Choosing moments to bound the energy of a C₁₂H₁₂ non-Kekulé diradical with one square in the extended Hubbard model

The molecule is C₁₂H₁₂, with the SMILES [CH2]C([CH2])=CC=CC1=C(C=C)C=C1. Its 12 carbons, numbered in that order, have one π orbital each, and the 12 bonds are 1–2–3, 4–5–…–10, 11–12, 2–4, 7–12 and 8–11. The Hamiltonian is H = −t Σ hᵢⱼ + U Σ nᵢ↑nᵢ↓ + V Σ (nᵢ − 1)(nⱼ − 1), where hᵢⱼ = Σσ (c†ᵢσ cⱼσ + h.c.) hops along a bond. Here t = 1, U = 8 and V = 1.5 on the bonds, so energies are in units of t.

E₀ is the lowest energy of this finite lattice model with 12 π electrons. Which of 10 families of constraints raise a lower bound on it most cheaply?

Bounds are rounded outwards (lower ones down, upper ones up). Unless stated otherwise, gaps and percentages come from the printed numbers.

The Hückel levels are ±2.3154, ±1.8926, ±1.3280, ±1.0667, ±0.3946 and 0 (twice), so 12 free electrons leave an open shell, with two in the two orbitals at 0, at a total of −13.99. With the interaction, the best determinant found, with Sᶻ = 1, gives E₀ ≤ −3.532, and a Lanczos vector of spin 1 over 853,776 determinants gives E₀ ≤ −4.472. Their difference, 0.940, serves as the correlation energy.

A ground state makes the matrix ⟨A†B⟩ positive semidefinite for A, B in any list of operators, and has ⟨A†(Σnᵢ − 12)⟩ = 0, so the least ⟨H⟩ under these conditions is a lower bound. The first list has 1, cᵢσ, nᵢ, nᵢ↑nᵢ↓, cᵢ↑cᵢ↓, the spins Sᵢ and their adjoints. Averaging over spin rotations, particle–hole conjugation and the symmetry (1↔3) leaves 265 unknown moments, and the bound is −13.995, which up to rounding is no better than dropping the interaction. No state has the optimal moments found. They make atom 2 empty, single and double with probabilities p₀ = 0.000, p₁ = 1.000 and p₂ = 0.000, for which Cauchy–Schwarz limits √(⟨h₁₂⟩² + ⟨h₂₃⟩² + ⟨h₂₄⟩²) to √(8p₁)(√p₀ + √p₂) = 0.00, yet they have √(1.281² + 1.281² + 0.833²) = 1.99.

At atom 2 the equations of motion are
  [c₂↑, H] = −c₁↑ − c₃↑ − c₄↑ + 8n₂↓c₂↑ + φc₂↑,
  [n₂↓c₂↑, H] = 8n₂↓c₂↑ + φn₂↓c₂↑ − (n₂↓c₁↑ − S⁻₂c₁↓ + c†₁↓c₂↑c₂↓) − (n₂↓c₃↑ − S⁻₂c₃↓ + c†₃↓c₂↑c₂↓) − (n₂↓c₄↑ − S⁻₂c₄↓ + c†₄↓c₂↑c₂↓),
where φ = 1.5(n₁ − 1) + 1.5(n₃ − 1) + 1.5(n₄ − 1) is the potential of the other atoms.
They suggest some of these 10 candidates, each taken together with adjoints, spin-rotated images and i ↔ j:
- Hubbard operators: nᵢ↓cᵢ↑ on the 12 atoms
- hops: Σσ c†ᵢσ cⱼσ on the 12 bonds
- spin-flip hops: c†ᵢ↑cⱼ↓ on the 12 bonds
- spin-dressed electrons: Sᶻᵢcⱼ↑ + S⁻ᵢcⱼ↓ on the 12 bonds
- pair-dressed holes: c†ⱼ↓cᵢ↑cᵢ↓ on the 12 bonds
- spin-dressed Hubbard operators: Sᶻᵢ(nⱼ↓ − ½)cⱼ↑ + S⁻ᵢ(nⱼ↑ − ½)cⱼ↓ on the 12 bonds
- distant spin dressings: Sᶻᵢcₖ↑ + S⁻ᵢcₖ↓ on the 13 pairs i, k two bonds apart
- distant charge dressings: nᵢcₖ↑ on the 13 pairs i, k two bonds apart
- three-site density matrices: ρ ⪰ 0 on the 15 connected triples
- stationarity conditions: ⟨[H, A†B]⟩ = 0, true of any eigenstate, for A and B of the form cᵢ↑ or nᵢ↓cᵢ↑

Each round tries every candidate left. The table gives the share of the remaining gap that it closes, and in brackets the moments that it adds. Of those that close at least 2% and a third of the round's largest share, the best per added moment is kept. A row ends when its family is kept. We stop after six rounds. Figures for sets whose bounds aren't printed use unrounded values.

candidate | round 1 | round 2 | round 3 | round 4 | round 5 | round 6
Hubbard operators | 74% (81)
hops | 62% (212) | 28% (212)
spin-flip hops | 1% (112) | 0% (112) | 27% (96)
spin-dressed electrons | 0% (209) | 30% (298) | 48% (298) | 48% (284)
pair-dressed holes | 47% (185) | 3% (285) | 10% (271) | 6% (257) | 14% (452) | 9% (398)
spin-dressed Hubbard operators | 0% (236) | 15% (298) | 35% (298) | 27% (298) | 9% (453) | 34% (398)
distant spin dressings | 0% (223) | 19% (325) | 35% (325) | 22% (325) | 25% (500) | 11% (500)
distant charge dressings | 0% (223) | 39% (325) | 23% (325) | 10% (325) | 19% (532) | 13% (478)
three-site density matrices | 82% (498) | 61% (464) | 62% (409) | 48% (395) | 52% (341)
stationarity conditions | 0% (110) | 0% (110) | 0% (110) | 0% (110) | 0% (110) | 3% (88)

round | added | moments | largest block | seconds for the kept set | E₀ ≥ | gap/correlation energy
1 | Hubbard operators | 346 | 22 | 0.1 | −6.940 | 263%
2 | hops | 558 | 23 | 0.3 | −6.237 | 188%
3 | spin-flip hops | 654 | 23 | 0.5 | −5.753 | 136%
4 | spin-dressed electrons | 938 | 44 | 0.9 | −5.137 | 71%
5 | three-site density matrices | 1279 | 44 | 2.3 | −4.793 | 34%
6 | spin-dressed Hubbard operators | 1677 | 66 | 4.2 | −4.685 | 23%

The distant charge dressings work together with the Hubbard operators: they raise the bound by under 0.001 in round 1, but by 0.952 in round 2. Once the Hubbard operators are in, the gain from three-site density matrices falls from 7.817 to 1.498. Leaving one family out of the final set multiplies its gap by 1.51 (Hubbard operators), 1.19 (hops), 1.00 (spin-flip hops), 1.92 (spin-dressed electrons), 2.9 (three-site density matrices) and 1.51 (spin-dressed Hubbard operators).

Here are some uncertified moments of the optima found, beside the symmetry-averaged trial state's. Some spin correlations are left out.

moment | round 1 | round 2 | round 6 | trial state
⟨n₁↑n₁↓⟩ | 0.033 | 0.030 | 0.026 | 0.026
⟨n₂↑n₂↓⟩ | 0.094 | 0.085 | 0.068 | 0.066
⟨n₄↑n₄↓⟩ | 0.067 | 0.058 | 0.051 | 0.046
⟨n₅↑n₅↓⟩ | 0.073 | 0.064 | 0.055 | 0.051
⟨n₆↑n₆↓⟩ | 0.073 | 0.062 | 0.055 | 0.048
⟨h₁₂⟩ | 0.920 | 0.889 | 0.711 | 0.722
⟨h₂₄⟩ | 0.841 | 0.798 | 0.626 | 0.543
⟨h₄₅⟩ | 0.984 | 0.930 | 0.821 | 0.785
⟨h₅₆⟩ | 0.949 | 0.904 | 0.741 | 0.691
⟨h₆₇⟩ | 0.954 | 0.869 | 0.785 | 0.675
⟨S₁·S₂⟩ | – | – | −0.377 | −0.393
⟨S₂·S₄⟩ | – | – | −0.291 | −0.235
⟨S₄·S₅⟩ | – | – | −0.451 | −0.443
⟨S₅·S₆⟩ | – | – | −0.380 | −0.362

The mean occupations per one-electron orbital, each rounded on its own, are:

level | round 1 | round 2 | round 6 | trial state
−2.3154 | 1.903 | 1.871 | 1.711 | 1.685
−1.8926 | 1.827 | 1.793 | 1.643 | 1.621
−1.3280 | 1.718 | 1.673 | 1.570 | 1.521
−1.0667 | 1.631 | 1.593 | 1.507 | 1.475
−0.3946 | 1.308 | 1.269 | 1.271 | 1.206
0.0000 | 1.000 | 1.000 | 1.000 | 1.000
0.3946 | 0.692 | 0.731 | 0.729 | 0.794
1.0667 | 0.369 | 0.407 | 0.493 | 0.525
1.3280 | 0.282 | 0.327 | 0.430 | 0.479
1.8926 | 0.173 | 0.207 | 0.357 | 0.379
2.3154 | 0.097 | 0.129 | 0.289 | 0.315

With the multipliers checked in interval arithmetic, the families kept give −4.685 ≤ E₀ ≤ −4.472. For other values of V, here is the bracket with the first list and Hubbard operators, and the share of it that one more family closes.

V | 0 | 1 | 2 | 4 | 8
E₀ ≤ | −3.792 | −4.222 | −4.753 | −6.860 | −41.532
E₀ ≥ | −5.039 | −6.185 | −7.863 | −15.581 | −48.212
hops | 0% | 21% | 34% | 39% | 38%
spin-flip hops | 0% | 0% | 0% | 0% | <0.1%
spin-dressed electrons | 57% | 38% | 22% | 6% | 2%
pair-dressed holes | 5% | 4% | 2% | 1% | 3%
spin-dressed Hubbard operators | 48% | 24% | 9% | 0.3% | 1%
distant spin dressings | 26% | 21% | 16% | 6% | 1%
distant charge dressings | 2% | 28% | 47% | 61% | 38%
three-site density matrices | 40% | 55% | 65% | 61% | 67%
stationarity conditions | 0% | 0% | 0% | 0% | 0%